Raising a lower bound with many small moment matrices: one C–O π bond and one lone pair of Cu(CO)₆⁺

Cu(CO)₆⁺, octahedral at the metal. Bond lengths in Å: C10–O11 1.15. We keep 4 electrons in 5 localized RHF/6-31G orbitals, and freeze the other 108. Filled in the mean field: 1 = sp(C10), 2 = π(C10–O11). Empty: 3 = π*(C10–O11), 4 = outer p(O11), 5 = outer σ(Cu–C10). Outer orbitals lie beyond the valence shells.

Let a_p and b_p remove an up and a down electron from orbital p, and E_pq = a_p†a_q + b_p†b_q. Then H = Σ h_pq E_pq + ½ Σ (pq|rs) (E_pq E_rs − δ_qr E_ps) is defined by these rounded integrals, with h_pq = h_qp and (pq|rs) = (qp|rs) = (rs|pq). Any others are set to zero. That can drop small repulsion integrals. With that and the rounding, this H is only a model of the active space. Energies are in millihartree.
h11 = −2319, h22 = −2194, h33 = −1882, h44 = −644, h55 = −583, h15 = 212, h23 = −79, h24 = 205, h34 = 23
(11|11) = 663, (11|22) = 378, (11|33) = 513, (11|44) = 300, (11|55) = 481, (22|22) = 625, (22|33) = 526, (22|44) = 548, (22|55) = 297, (33|33) = 566, (33|44) = 436, (33|55) = 388, (44|44) = 533, (44|55) = 245, (55|55) = 384
(12|12) = 22, (13|13) = 72, (14|14) = 6, (15|15) = 79, (23|23) = 152, (24|24) = 98, (25|25) = 5, (34|34) = 63, (35|35) = 18, (45|45) = 3
(11|15) = −115, (11|23) = 115, (11|24) = −46, (11|34) = −40, (22|15) = −50, (22|23) = −113, (22|24) = −121, (22|34) = 92, (33|15) = −90, (33|23) = 20, (33|24) = −95, (33|34) = 24, (44|15) = −29, (44|23) = −128, (44|24) = −90, (44|34) = 87, (55|15) = −67, (55|23) = 78, (55|24) = −29, (55|34) = −27
(12|13) = 39, (12|14) = −9, (12|25) = −3, (12|35) = −9, (12|45) = 5, (13|14) = −15, (13|25) = −7, (13|35) = −19, (13|45) = 9, (14|25) = 3, (14|35) = 6, (14|45) = −2, (15|23) = −32, (15|24) = 15, (15|34) = 15, (23|24) = 57, (23|34) = −81, (24|34) = −61, (25|35) = 9, (25|45) = −2, (35|45) = −5

E₀ is the lowest energy of this finite-basis H for 4 electrons with total spin 0. ⟨H⟩ is linear in the moments γ_pq = ⟨E_pq⟩ and Γ(pq|rs) = ⟨E_pq E_rs⟩ − δ_qr γ_ps, the spin-free one- and two-electron reduced density matrices (RDMs). As H is real, we can take the state to be real, with γ_pq = γ_qp and Γ(pq|rs) = Γ(rs|pq) = Γ(qp|sr). Minimizing ⟨H⟩ over all values of the moments that meet a chosen set of necessary conditions is a semidefinite program, and gives a lower bound (the variational 2-RDM method, or bootstrap).

Our operators are the excitations E_pq, the triplet excitations M_pq = √6 b_p†a_q, the singlet pairs S_pq = b_q a_p + b_p a_q, the triplet pairs T_pq = √6 a_q a_p, the hole pairs S† and T†, and c_p = √2 a_p and c†. The square roots only clear fractions. Averaging a state over all directions of its spin leaves γ and Γ unchanged, so we always do so, for trial states too. Then γ and Γ determine the averages of our operators' products. Normal ordering gives
⟨E_pq†E_rs⟩ = δ_pr γ_qs + Γ(qp|rs)
⟨T_pq†T_rs⟩ = Γ(pr|qs) − Γ(ps|qr)

The N-representability conditions that we impose are:
- Sum rules, two for the number of electrons and one for the total spin: Σ γ_pp = 4, Σ_r Γ(pq|rr) = 3γ_pq and Σ_r Γ(pr|rq) = 0.
- Box bounds: 0 ≤ γ_pp ≤ 2, 0 ≤ Γ(pp|qq) ≤ 4, and any other γ is within ±1 and Γ within ±2.
- ⟨A†A⟩ ≥ 0 for each single operator A above.
- The square O†O has ⟨O†O⟩ ≥ 0 for every real combination O of the operators in a chosen basis, so that their moment matrix ⟨A†B⟩ is positive semidefinite. It has a block for each type of operator, and the constant 1 counts as type E. Complete blocks give the P (S, T), Q (S†, T†) and G (E, M) conditions.

This H is small enough to diagonalize, so we do that first. To make a trial state, we take the main kets of the exact lowest state, and optimize and round their amplitudes. This trial state, which we don't normalize, gives an upper bound. In its kets, pq creates the singlet pair a_p†b_q† + a_q†b_p†, and pp creates a_p†b_p†.
ψ = 1000|11 22⟩ − 152|11 33⟩ − 62|22 33⟩ − 32|11 34⟩ − 29|11 44⟩ + 28|11 23⟩ − 26|22 55⟩ + 16|15 23⟩ − 12|11 24⟩ + 11|22 34⟩ + 6|13 25⟩ − 5|15 24⟩ − 5|15 33⟩ + 5|33 55⟩ + 3|33 44⟩ + 2|15 22⟩ + 2|23 44⟩ − 2|24 33⟩ − |23 55⟩
Its energy is U ≈ −6308.462, and its correlation energy, counted from its first ket, is 38. The orbitals hold 1.99, 1.95, 0.06, 0.00 and 0.00 electrons. By the gap we mean U minus the lower bound, and by a gain or loss a rise or fall of the lower bound. We also solve with complete blocks beforehand, and use that bound and E₀ to judge our progress and decide when to stop.

We start with these operators in the basis:
Complete blocks: M, S, S†
The bound is then −6321.43.

Small matrices are cheaper than large ones, so instead of enlarging that basis we now choose small sets of operators of one type, and require each set's own moment matrix to be positive semidefinite. Sets may overlap. A step can start a new set, extend one, or merge two, and its cost is the number of new entries below the diagonal. At each step we look for moves that would rule out the current minimizer, and shortlist them by cheap estimates that use ψ. We try each candidate by solving again, and keep the one that gains most for its cost. Those that we show or work through are picked afterwards: the best of each sort of move, and a random sample of the others. Choices are made before rounding, and ties or very near ties are broken arbitrarily. Gains, losses and computed bounds follow from the rounded gaps, so a very small gain or loss shows as zero. Moments, matrix entries, weights and other diagnostics are each rounded from unrounded values, so they can disagree in the last digits, or show as zero when small. Numbers are computed in floating point unless they are called proved. Proved bounds are rounded outwards, and the windows between them come from the printed numbers, as do percentages. By the minimizer we mean the optimal moments, taken near their analytic centre if they aren't unique.

Steps 1 to 3, showing only what we keep:
step | gap | choice | cost | gain
1 | 12.97 | start {E15, E32} | 1 | 4.93
2 | 8.04 | start {T15, T23} | 1 | 1.33
3 | 6.71 | add E42 to {E15, E32} | 2 | 1.80

The dual solution is a certificate: it writes ⟨H⟩ as the bound plus nonnegative terms, such as weighted squares. A term's slack is its value in ψ, so the slacks add up to the gap and show where the bound, or ψ, falls short. In a tight certificate, an operator's square can therefore have a large weight only if the operator nearly annihilates ψ. A certificate's split into squares isn't unique, so squares that we quote in different places can come from different splits.

Step 4. The gap is 4.91. We try 19 candidates, and show 5.
Slack in each block or other part of the certificate, leaving out any that rounds to zero: single operators 0.11, E 1.41, M 2.25, S 0.82, S† 0.30, T 0.02.
Terms with most slack, taking at most one from each block: the square of E15 − 0.05 E32 + … with weight 437 has 1.4; the square of M35 − 0.61 M54 + 0.52 M12 − 0.28 M25 + … with weight 68 has 0.7.
candidate | a violated O | ⟨O†O⟩ | in ψ | cost | gain
add the constant to {E15, E32, E42} | E15 − 0.05 E32 + 0.02 E42 − 0.02 | −0.00022 | 0.0031 | 3 | 0.05
add E23 to {E15, E32, E42} | E15 − 0.9 E23 − 0.2 E32 | −0.041 | 0.011 | 3 | 0.93
add E34 to {E15, E32, E42} | E15 − 0.5 E34 − 0.06 E32 | −0.0013 | 0.0040 | 3 | 0.25
add E51 to {E15, E32, E42} | E15 − 0.05 E32 + 0.05 E51 | −0.0044 | 0.0027 | 3 | 1.95
start {E15, E32, E51} | E15 − 0.05 E32 + 0.05 E51 | −0.0044 | 0.0027 | 3 | 0.84
We add E51 to {E15, E32, E42}.

Step 5. The gap is 2.958. We try 18 candidates, and show 6.
Terms with most slack: the square of M35 + 0.67 M12 − 0.36 M54 − 0.34 M25 + … with weight 50 has 0.6; the square of E15 − 0.04 E32 + 0.03 E51 + … with weight 550 has 0.6; the square of S35 − 0.71 S45 + 0.43 S14 − 0.35 S13 + … with weight 56 has 0.14.
candidate | a violated O | ⟨O†O⟩ | in ψ | cost | gain
add E23 to {E15, E32, E42, E51} | E15 − 0.9 E23 − 0.2 E32 | −0.031 | 0.011 | 4 | 0.696
add E44 to {E15, E32, E42, E51} | E15 + 0.5 E44 − 0.04 E32 + 0.03 E42 + 0.03 E51 | −0.0027 | 0.0023 | 4 | 0.322
add T24 to {T15, T23} | T15 + T24 | −0.0085 | 0.00017 | 2 | 0.207
start {E15, E23, E32} | E15 − 0.9 E23 − 0.2 E32 | −0.031 | 0.011 | 3 | 0.410
start {E15, E32, E43} | E15 + 0.3 E43 − 0.04 E32 | −0.0030 | 0.0070 | 3 | 0.039
start {T23, T24} | T24 + 0.2 T23 | −0.0013 | 0.00008 | 1 | 0.158
We add E23 to {E15, E32, E42, E51}.

Step 6. The gap is 2.262. We try 18 candidates, and show 4.
The minimizer has Γ(14|35) = 0.013 (0.000 in ψ; coefficient 12 in ⟨H⟩, counting every term with this moment). For A = E14, B = E12 and C = E53,
⟨A†A⟩ = γ44 + Γ(14|41) = 0.0019
⟨A†B⟩ = γ24 + Γ(12|41) = −0.0005, ⟨B†B⟩ = γ22 + Γ(12|21) = 0.008
⟨A†C⟩ = Γ(14|35) = 0.0128, ⟨B†C⟩ = Γ(12|35) = 0.011, ⟨C†C⟩ = γ33 + Γ(35|53) = 0.057
So O = A + 0.4B − 0.3C has ⟨O†O⟩ = −0.0024, against 0.0053 in ψ.
candidate | a violated O | ⟨O†O⟩ | in ψ | cost | gain
add E33 to {E15, E23, E32, E42, E51} | E15 − 0.1 E33 − 0.03 E32 + 0.03 E51 + 0.02 E42 | −0.0021 | 0.00088 | 5 | 0.416
add T24 to {T15, T23} | T15 + T24 | −0.0049 | 0.00017 | 2 | 0.158
start {E12, E14, E53} | E14 + 0.4 E12 − 0.3 E53 | −0.0024 | 0.0053 | 3 | 0.030
start {T23, T24} | T24 + 0.2 T23 | −0.0013 | 0.00008 | 1 | 0.146
We start {T23, T24}.

Step 7. The gap is 2.116. We try 21 candidates, and show 5.
Slack by part: E 0.36, M 1.16, S 0.42, S† 0.14, T 0.04.
The minimizer has Γ(15|34) = −0.017 (−0.001 in ψ; coefficient 30 in ⟨H⟩). For A = E15, B = E43 and C = E23,
⟨A†A⟩ = γ55 + Γ(15|51) = 0.0052
⟨A†B⟩ = Γ(15|34) = −0.0169, ⟨B†B⟩ = γ33 + Γ(34|43) = 0.060
⟨A†C⟩ = Γ(15|32) = −0.0106, ⟨B†C⟩ = Γ(23|34) = −0.002, ⟨C†C⟩ = γ33 + Γ(23|32) = 0.053
So O = A + 0.3B + 0.2C has ⟨O†O⟩ = −0.0019, against 0.0065 in ψ.
candidate | a violated O | ⟨O†O⟩ | in ψ | cost | gain
merge {T15, T23} and {T23, T24} | T15 + 0.9 T24 | −0.0035 | 0.00011 | 1 | 0.012
add E11 to {E15, E23, E32, E42, E51} | E23 + 0.8 E15 + 0.13 E32 + 0.05 E42 − 0.03 E11 | −0.0021 | 0.00070 | 5 | 0.103
add E33 to {E15, E23, E32, E42, E51} | E15 − 0.1 E33 − 0.03 E32 + 0.03 E51 + 0.02 E42 | −0.0021 | 0.00088 | 5 | 0.396
add E43 to {E15, E23, E32, E42, E51} | E15 + 0.3 E43 − 0.03 E32 + 0.03 E51 | −0.0037 | 0.0053 | 5 | 0.212
start {T13, T45} | T45 − 0.2 T13 | −0.0040 | 0.0057 | 1 | 0.044
We add E33 to {E15, E23, E32, E42, E51}.

Step 8. The gap is 1.720. We try 18 candidates, and show 7.
Terms with most slack: the square of M33 − 0.47 M34 + 0.45 M44 − 0.27 M24 + … with weight 119 has 0.38; the square of E15 − 0.05 E23 − 0.04 E33 − 0.04 E32 + … with weight 581 has 0.25.
candidate | a violated O | ⟨O†O⟩ | in ψ | cost | gain
merge {T15, T23} and {T23, T24} | T15 + 0.9 T24 | −0.0035 | 0.00011 | 1 | 0.011
add E11 to {E15, E23, E32, E33, E42, E51} | E23 + 0.8 E15 + 0.13 E32 + 0.05 E42 − 0.03 E11 | −0.0022 | 0.00070 | 6 | 0.158
add E43 to {E15, E23, E32, E33, E42, E51} | E15 + 0.3 E43 + 0.2 E23 | −0.0031 | 0.0065 | 6 | 0.281
start {E15, E43, E51} | E15 + 0.3 E43 + 0.03 E51 | −0.0024 | 0.0066 | 3 | 0.025
start {E21, E35} | E35 − 0.2 E21 | −0.0012 | 0.0016 | 1 | 0.028
start {T13, T25, T45} | T45 + 0.9 T25 − 0.3 T13 | −0.019 | 0.0090 | 3 | 0.182
start {T14, T25, T45} | T25 + T45 − 0.7 T14 | −0.011 | 0.010 | 3 | 0.051
We start {T13, T25, T45}.

Step 9. The gap is 1.538. We try 18 candidates, and show 7.
Slack by part: E 0.24, M 0.86, S 0.22, S† 0.08, T 0.14.
The off-diagonal moments that lower the minimizer's energy most, relative to ψ, are Γ(11|15) = 0.013 (0.007 in ψ; coefficient −230 in ⟨H⟩), Γ(15|22) = 0.022 (0.009 in ψ; coefficient −100 in ⟨H⟩) and Γ(15|23) = 0.065 (0.050 in ψ; coefficient −64 in ⟨H⟩).
candidate | a violated O | ⟨O†O⟩ | in ψ | cost | gain
merge {T15, T23} and {T23, T24} | T15 + 0.9 T24 | −0.0030 | 0.00011 | 1 | 0.005
add E11 to {E15, E23, E32, E33, E42, E51} | E23 + 0.15 E32 − 0.03 E11 + 0.03 E42 − 0.03 E51 | −0.0013 | 0.00073 | 6 | 0.170
add E22 to {E15, E23, E32, E33, E42, E51} | E23 + 0.15 E32 − 0.03 E22 + 0.03 E42 − 0.03 E51 | −0.0016 | 0.00049 | 6 | 0.185
add T15 to {T23, T24} | T15 + 0.9 T24 | −0.0030 | 0.00011 | 2 | 0.005
start {E14, E21, E35} | E35 − 0.6 E14 − 0.2 E21 | −0.0015 | 0.0016 | 3 | 0.014
start {T15, T24} | T15 + 0.9 T24 | −0.0030 | 0.00011 | 1 | 0.005
start {T15, T34} | T15 + 0.8 T34 | −0.0036 | 0.00016 | 1 | 0.023
We add E22 to {E15, E23, E32, E33, E42, E51}.

Step 10. The gap is 1.353. We try 18 candidates, and show 8.
The minimizer has Γ(14|52) = 0.0021 (−0.0001 in ψ; coefficient 6 in ⟨H⟩) and Γ(12|54) = −0.0024 (−0.0004 in ψ; coefficient 10 in ⟨H⟩). For A = T15, B = T24 and C = T34,
⟨A†A⟩ = Γ(11|55) − Γ(15|51) = 0.000
⟨A†B⟩ = Γ(12|54) − Γ(14|52) = −0.0045, ⟨B†B⟩ = Γ(22|44) − Γ(24|42) = 0.001
⟨A†C⟩ = Γ(13|54) − Γ(14|53) = −0.004, ⟨B†C⟩ = Γ(23|44) − Γ(24|43) = 0.001, ⟨C†C⟩ = Γ(33|44) − Γ(34|43) = 0.002
So O = A + 0.7B + 0.5C has ⟨O†O⟩ = −0.0086, against 0.00010 in ψ.
candidate | a violated O | ⟨O†O⟩ | in ψ | cost | gain
merge {T15, T23} and {T23, T24} | T15 + 0.9 T24 | −0.0073 | 0.00011 | 1 | 0.019
add E43 to {E15, E22, E23, E32, E33, E42, E51} | E15 + 0.2 E43 − 0.03 E32 + 0.03 E51 | −0.0014 | 0.0025 | 7 | 0.157
add T24 to {T15, T23} | T15 + 0.9 T24 | −0.0073 | 0.00011 | 2 | 0.019
add T34 to {T15, T23} | T15 + 0.8 T34 | −0.0048 | 0.00016 | 2 | 0.036
add T15 to {T23, T24} | T15 + 0.9 T24 | −0.0073 | 0.00011 | 2 | 0.019
add T14 to {T13, T25, T45} | T45 − 0.6 T14 | −0.0010 | 0.0048 | 3 | 0.005
start {T15, T24, T34} | T15 + 0.7 T24 + 0.5 T34 | −0.0086 | 0.00010 | 3 | 0.036
start {T15, T34} | T15 + 0.8 T34 | −0.0048 | 0.00016 | 1 | 0.031
We start {T15, T34}.

Step 11. The gap is 1.322. We try 18 candidates, and show 6.
candidate | a violated O | ⟨O†O⟩ | in ψ | cost | gain
merge {T15, T23} and {T15, T34} | T15 + 0.2 T34 − 0.06 T23 | −0.000078 | 0.000023 | 1 | 0.005
merge {T23, T24} and {T15, T34} | T15 + 0.9 T24 − 0.1 T34 | −0.0039 | 0.00009 | 4 | 0.036
add the constant to {E15, E22, E23, E32, E33, E42, E51} | E15 − 0.71 E23 − 0.137 E32 − 0.08 E33 + 0.05 E51 + 0.04 | −0.000080 | 0.00062 | 7 | 0.059
add E43 to {E15, E22, E23, E32, E33, E42, E51} | E15 + 0.2 E43 − 0.03 E32 + 0.03 E51 | −0.0014 | 0.0025 | 7 | 0.161
add T35 to {T13, T25, T45} | T45 + 0.5 T25 + 0.4 T35 − 0.2 T13 | −0.00057 | 0.0047 | 3 | 0.007
start {T15, T24} | T15 + 0.9 T24 | −0.0038 | 0.00011 | 1 | 0.005
We add E43 to {E15, E22, E23, E32, E33, E42, E51}.

Step 12. The gap is 1.161. We try 18 candidates, and show 5.
Terms with most slack: the square of E15 − 0.09 E23 − 0.05 E33 − 0.04 E32 + … with weight 571 has 0.22; the square of M35 − 0.61 M54 + 0.28 M12 + 0.25 M14 + … with weight 58 has 0.19; the square of S13† + 0.58 S12† − 0.18 S14† − 0.04 S25† + … with weight 57 has 0.10.
The minimizer has Γ(24|43) = 0.00035 (0.00065 in ψ; coefficient −122 in ⟨H⟩) and Γ(22|33) = 0.0148 (0.0176 in ψ). For A = T24, B = T34 and C = T23,
⟨A†A⟩ = Γ(22|44) − Γ(24|42) = 0.00085
⟨A†B⟩ = Γ(23|44) − Γ(24|43) = 0.00065, ⟨B†B⟩ = Γ(33|44) − Γ(34|43) = 0.0016
⟨A†C⟩ = Γ(22|34) − Γ(23|42) = −0.00404, ⟨B†C⟩ = Γ(23|34) − Γ(24|33) = −0.0005, ⟨C†C⟩ = Γ(22|33) − Γ(23|32) = 0.0193
So O = A − 0.3B + 0.2C has ⟨O†O⟩ = −0.00018, against 0.000060 in ψ.
candidate | a violated O | ⟨O†O⟩ | in ψ | cost | gain
merge {T15, T23} and {T15, T34} | T15 + 0.2 T34 − 0.05 T23 | −0.000056 | 0.000038 | 1 | 0.005
add E24 to {E15, E22, E23, E32, E33, E42, E43, E51} | E15 + E24 + 0.05 E42 + 0.05 E51 | −0.0038 | 0.0012 | 8 | 0.126
add T24 to {T15, T23} | T15 + 0.7 T24 | −0.0014 | 0.00003 | 2 | 0.001
add T34 to {T23, T24} | T24 − 0.3 T34 + 0.2 T23 | −0.00018 | 0.000060 | 2 | 0.009
start {E21, E35} | E35 − 0.2 E21 | −0.00090 | 0.0016 | 1 | 0.012
We add E24 to {E15, E22, E23, E32, E33, E42, E43, E51}.

Step 13. The gap is 1.035. We try 20 candidates, and show 6.
Slack by part: E 0.19, M 0.41, S 0.16, S† 0.22, T 0.06.
candidate | a violated O | ⟨O†O⟩ | in ψ | cost | gain
merge {T15, T23} and {T23, T24} | T15 + 0.5 T24 | −0.00016 | 0.000007 | 1 | 0.000
merge {T23, T24} and {T15, T34} | T24 − 0.6 T34 + 0.2 T15 | −0.0011 | 0.00044 | 4 | 0.073
add E55 to {E15, E22, E23, E24, E32, E33, E42, E43, E51} | E23 + 0.8 E15 + 0.2 E55 + 0.13 E32 + 0.044 E42 − 0.03 E22 | −0.00011 | 0.00043 | 9 | 0.008
add T34 to {T23, T24} | T24 − 0.7 T34 | −0.0011 | 0.00055 | 2 | 0.065
add T12 to {T13, T25, T45} | T45 + 0.5 T25 − 0.06 T13 − 0.004 T12 | −0.000077 | 0.0010 | 3 | 0.001
start {T24, T34} | T24 − 0.7 T34 | −0.0011 | 0.00055 | 1 | 0.013
We add T34 to {T23, T24}.

Step 14. The gap is 0.970. We try 18 candidates, and show 6.
Off the diagonal, the energy is lowered most by Γ(15|15) = −0.061 (−0.052 in ψ; coefficient 79 in ⟨H⟩), Γ(24|24) = −0.063 (−0.056 in ψ; coefficient 98 in ⟨H⟩) and Γ(23|23) = −0.2978 (−0.2944 in ψ; coefficient 152 in ⟨H⟩).
The minimizer has Γ(12|35) = 0.011 (0.007 in ψ; coefficient −18 in ⟨H⟩) and Γ(22|55) = 0.0022 (0.0035 in ψ). For A = T25, B = T14 and C = T13,
⟨A†A⟩ = Γ(22|55) − Γ(25|52) = 0.0039
⟨A†B⟩ = Γ(12|45) − Γ(15|42) = 0.0003, ⟨B†B⟩ = Γ(11|44) − Γ(14|41) = 0.0109
⟨A†C⟩ = Γ(12|35) − Γ(15|32) = 0.0198, ⟨B†C⟩ = Γ(11|34) − Γ(13|41) = 0.0299, ⟨C†C⟩ = Γ(11|33) − Γ(13|31) = 0.144
So O = A + 0.6B − 0.3C has ⟨O†O⟩ = −0.0015, against 0.0044 in ψ.
candidate | a violated O | ⟨O†O⟩ | in ψ | cost | gain
merge {T15, T23} and {T23, T24, T34} | T15 + 0.9 T24 − 0.03 T34 | −0.0027 | 0.00010 | 2 | 0.008
merge {T15, T23} and {T15, T34} | T15 + 0.2 T34 − 0.05 T23 | −0.000051 | 0.000038 | 1 | 0.006
add E34 to {E15, E22, E23, E24, E32, E33, E42, E43, E51} | (no short one found with round coefficients and a sizeable violation) | – | – | 9 | 0.018
add T14 to {T13, T25, T45} | T25 + 0.6 T14 − 0.3 T13 | −0.0015 | 0.0044 | 3 | 0.012
start {E21, E35} | E35 − 0.2 E21 | −0.00049 | 0.0016 | 1 | 0.005
start {T13, T14, T25} | T25 + 0.6 T14 − 0.3 T13 | −0.0015 | 0.0044 | 3 | 0.012
We merge {T15, T23} and {T15, T34}.

Step 15. The gap is 0.964. We try 13 candidates, and show 8.
The minimizer has Γ(12|35) = 0.011 (0.007 in ψ; coefficient −18 in ⟨H⟩) and Γ(35|53) = −0.0013 (0.0001 in ψ; coefficient 18 in ⟨H⟩). For A = E35, B = E12 and C = E21,
⟨A†A⟩ = γ55 + Γ(35|53) = 0.0019
⟨A†B⟩ = Γ(12|53) = 0.0020, ⟨B†B⟩ = γ22 + Γ(12|21) = 0.009
⟨A†C⟩ = Γ(12|35) = 0.0112, ⟨B†C⟩ = Γ(12|12) = 0.0172, ⟨C†C⟩ = γ11 + Γ(12|21) = 0.052
So O = A + 0.4B − 0.3C has ⟨O†O⟩ = −0.0012, against 0.0026 in ψ.
candidate | a violated O | ⟨O†O⟩ | in ψ | cost | gain
merge {T23, T24, T34} and {T15, T23, T34} | T15 + 0.8 T24 | −0.0024 | 0.00006 | 1 | 0.002
add E34 to {E15, E22, E23, E24, E32, E33, E42, E43, E51} | (no short one found with round coefficients and a sizeable violation) | – | – | 9 | 0.020
add E44 to {E15, E22, E23, E24, E32, E33, E42, E43, E51} | E15 + 0.2 E44 − 0.05 E33 − 0.03 E32 + 0.03 E51 + 0.02 E42 | −0.00023 | 0.00046 | 9 | 0.019
add E55 to {E15, E22, E23, E24, E32, E33, E42, E43, E51} | (no short one found with round coefficients and a sizeable violation) | – | – | 9 | 0.007
add T14 to {T13, T25, T45} | T25 + 0.6 T14 − 0.3 T13 | −0.0015 | 0.0044 | 3 | 0.012
add T15 to {T23, T24, T34} | T15 + 0.8 T24 | −0.0024 | 0.00006 | 3 | 0.002
start {E12, E21, E35} | E35 + 0.4 E12 − 0.3 E21 | −0.0012 | 0.0026 | 3 | 0.015
start {T13, T14, T25} | T25 + 0.6 T14 − 0.3 T13 | −0.0015 | 0.0044 | 3 | 0.012
We start {E12, E21, E35}.

Step 16. The gap is 0.949. We try 18 candidates, and show 8.
candidate | a violated O | ⟨O†O⟩ | in ψ | cost | gain
merge {T23, T24, T34} and {T15, T23, T34} | T15 + 0.9 T24 | −0.0056 | 0.00011 | 1 | 0.008
add E55 to {E15, E22, E23, E24, E32, E33, E42, E43, E51} | E24 − 0.2 E23 + 0.1 E55 + 0.026 E42 + 0.02 E51 + 0.017 E22 | −0.000072 | 0.00022 | 9 | 0.008
add E31 to {E12, E21, E35} | E35 + 0.4 E12 − 0.33 E21 − 0.01 E31 | −0.00027 | 0.0026 | 3 | 0.008
add E41 to {E12, E21, E35} | E35 + 0.33 E12 − 0.3 E21 + 0.004 E41 | −0.000033 | 0.0024 | 3 | 0.001
add E53 to {E12, E21, E35} | E35 + 0.6 E12 − 0.4 E21 − 0.1 E53 | −0.00084 | 0.0033 | 3 | 0.019
add T24 to {T15, T23, T34} | T15 + 0.9 T24 | −0.0056 | 0.00011 | 3 | 0.008
start {E13, E25, E31} | E13 − 0.8 E25 + 0.07 E31 | −0.0018 | 0.00056 | 3 | 0.035
start {E14, E25} | E14 − E25 | −0.00048 | 0.00063 | 1 | 0.001
We start {E13, E25, E31}.

Steps 17 and 18, showing only what we keep:
step | gap | choice | cost | gain
17 | 0.914 | add T14 to {T13, T25, T45} | 3 | 0.020
18 | 0.894 | add T12 to {T13, T14, T25, T45} | 4 | 0.143

We stop here, because the gap meets our target of 0.816. We did try 17 more candidates, which would have gained up to 0.024, but we leave them out. We end with 6 sets and 58 entries, for which the bound is −6309.213 and the gap is 0.751:
set | loss if removed
E15, E22, E23, E24, E32, E33, E42, E43, E51 | 7.71
E12, E21, E35 | 0.000
E13, E25, E31 | 0.096
T23, T24, T34 | 0.204
T15, T23, T34 | 0.185
T12, T13, T14, T25, T45 | 0.180
Merging all the sets of each type would take 141 entries and leave a gap of 0.726.

Completing every block, which gives all of P, Q and G, would leave a gap of 0.505. Adding the T1 and T2 conditions as well, ⟨O†O + OO†⟩ ≥ 0 for every cubic O, would leave 0.053.

The sum-of-squares certificate for the conditions that we chose, rounded to rational numbers and verified in exact arithmetic, proves E₀ ≥ −6309.214. These are some of its main squares:
weight | operator | slack
577 | E15 + 0.18 E24 − 0.11 E23 − 0.05 E33 + … | 0.06
318 | S34 + 0.44 S44 − 0.35 S24 − 0.15 S23 + … | 0.005
170 | E23 − 0.26 E24 + 0.15 E32 − 0.03 E22 + … | 0.06
147 | S11† + 0.11 S23† + 0.07 S33† − 0.06 S15† + … | 0.02
97 | S44 + 0.37 S33 + 0.09 S22 − 0.06 S23 + … | 0.02
95 | S22† − 0.63 S23† − 0.18 S24† + 0.14 S33† + … | 0.07
Since E15 takes an electron from the nearly empty outer σ(Cu–C10), it nearly annihilates ψ, and its square averages to only 0.0030 there.
Since S34 takes an electron from the nearly empty outer p(O11), it nearly annihilates ψ, and its square averages to only 0.0045 there.
To see why E23 and E32 go together, note that E23|11 33⟩ = E32|11 22⟩. These kets have amplitudes −152 and 1000 in ψ, so they cancel in E23 + 0.15 E32. Its square averages to 0.0066 in ψ, against 0.051 for E23 alone.

With the trial state, we have proved −6309.214 ≤ E₀ ≤ −6308.462, a window of 0.752, or 2.0% of ψ's correlation energy. Our earlier diagonalization gave E₀ ≈ −6308.515, so the lower bound is off by 0.699 and the upper by 0.053.